Lower bounds from smaller clusters, for charges (−1, +2, −1, −1) of masses (2, 1.5, 1, 1)

Four point charges move in continuous three-dimensional space, with H = Σ pᵢ²/2mᵢ + Σᵢ<ⱼ qᵢqⱼ/rᵢⱼ and ħ = 1. Particles 1 to 4 have charges −1, +2, −1, −1 and masses 2, 1.5, 1, 1. E is the bottom of the spectrum, at zero total momentum, with identical particles symmetric in space. Labels such as 12 name groups of particles. Bound E by splitting H.

Bounds are rounded outwards (lower ones down, upper ones up). Gaps, and percentages of them, come from the printed numbers.

If H is split into pieces, E is at least the sum of their ground energies. An attraction −g/r with kinetic energy νk²/2, where the momentum k is conjugate to the separation, has the ground energy −g²/(2ν). An isolated pair has ν = 1/mᵢ + 1/mⱼ:
attracting pairs | g | ν | energy alone
12 | 2 | 7/6 | −12/7
23, 24 | 2 | 5/3 | −1.2

Drop the repulsions (13, 14, 34) and divide each particle's kinetic energy equally among its attractions. Rounded down, the pairs get ν₁₂ = 13/18; ν₂₃ = ν₂₄ = 11/9, so E ≥ −½[4/(13/18) + 2 × 4/(11/9)] ≥ −6.0420. Better, particle 2 gives 0.83 to 12, 0.08 to 23 and 0.09 to 24. Then ν₁₂ = ν₂₃ = 1.053; ν₂₄ = 1.06, and E ≥ −½[2 × 4/1.053 + 4/1.06] ≥ −5.6855.

At zero total momentum p₁ can be eliminated, and any combination Σcₙpₙ with cⱼ − cᵢ = 1 (and c₁ = 0) is conjugate to the separation of i and j. A semidefinite program picks
k₁₂ = p₂ + 0.666p₃ + 0.666p₄, ν₁₂ = 1.075
k₂₃ = −0.173p₂ + 0.827p₃ + 0.009p₄, ν₂₃ = 1.494
k₂₄ = −0.173p₂ + 0.009p₃ + 0.827p₄, ν₂₄ = 1.494
To three decimals, Σνk² is 1.164p₂² + 1.499p₃² + 1.499p₄² + p₂·p₃ + p₂·p₄ + 0.998p₃·p₄, and twice the kinetic energy is 1.167p₂² + 1.5p₃² + 1.5p₄² + p₂·p₃ + p₂·p₄ + p₃·p₄. Unrounded, the latter minus the former is positive semidefinite. So E ≥ −½[4/1.075 + 2 × 4/1.494] ≥ −4.5379.

A triple can also keep part of a repulsion. Each takes a positive part of the kinetic form, which fixes its three ν (rounded here, with their shares of the isolated values; the rest of each is spent in triples that lack that pair). Its energy is at least inf (hφ)/φ for its Hamiltonian h and any φ > 0 (Barta). Here log φ is a polynomial of 255 terms in compactified distances, and Bernstein expansions verify the infimum. With optimized shares:
123 (and likewise 124): potential −1/r₁₂ − 1.06/r₂₃ + 1/r₁₃, with ν₁₂ = 0.5801 (50%), ν₂₃ = 0.7498 (45%), ν₁₃ = 0.3964 (26%). Its pair 12 alone would have −0.8619, and the triple is above −0.89727.
234: potential −0.94/r₂₃ − 0.94/r₂₄ + 1/r₃₄, with ν₂₃ = 0.8855 (53%), ν₂₄ = 0.8855 (53%), ν₃₄ = 0.8990 (45%). Its pair 23 alone would have −0.4989, and the triple is above −0.50892.
So E ≥ −2 × 0.89727 − 0.50892 ≥ −2.3035.

From above, 200 correlated Gaussians give E ≤ −2.2107, in ball arithmetic. Relative to that energy:
pieces | E ≥ | gap | seconds
pairs, equal shares | −6.0420 | 173% | –
pairs, tuned shares | −5.6855 | 157% | –
pairs, mixed momenta | −4.5379 | 105% | 0.02
triples | −2.3035 | 4.2% | 40
Thus −2.3035 ≤ E ≤ −2.2107, from the row for triples. Triples close 96% of the gap that pairs leave.

The rest is uncertified. The triples' own trial energies add up to −2.2855, so up to about 19% of their gap comes from bounding them, and the rest from the splitting. With the repulsions dropped, the best triples would give about −4.49. In the Gaussian state the repulsion is 1.04 (13, 14) and 0.304 (34), or 58% of the pairs' gap of 2.3272. Each triple's mean in that state exceeds its bound. The last column is the loss, relative to |E|, of the best splitting without that triple and its copies.
triple | mean | excess, over all copies | loss without it
123 (×2) | −0.86374 | 0.06706 | 65%
234 | −0.48325 | 0.02567 | 20%

The relaxations' optimal ⟨1/r⟩, beside the Gaussian state's:
pairs | coupling | pairs' optimum | triples' optimum | Gaussians
12 | −2 | 1.86 | 1.5 | 1.59
13, 14 | +1 | dropped | 0.48 | 0.518
23, 24 | −2 | 1.34 | 0.68 | 0.647
34 | +1 | dropped | 0.27 | 0.304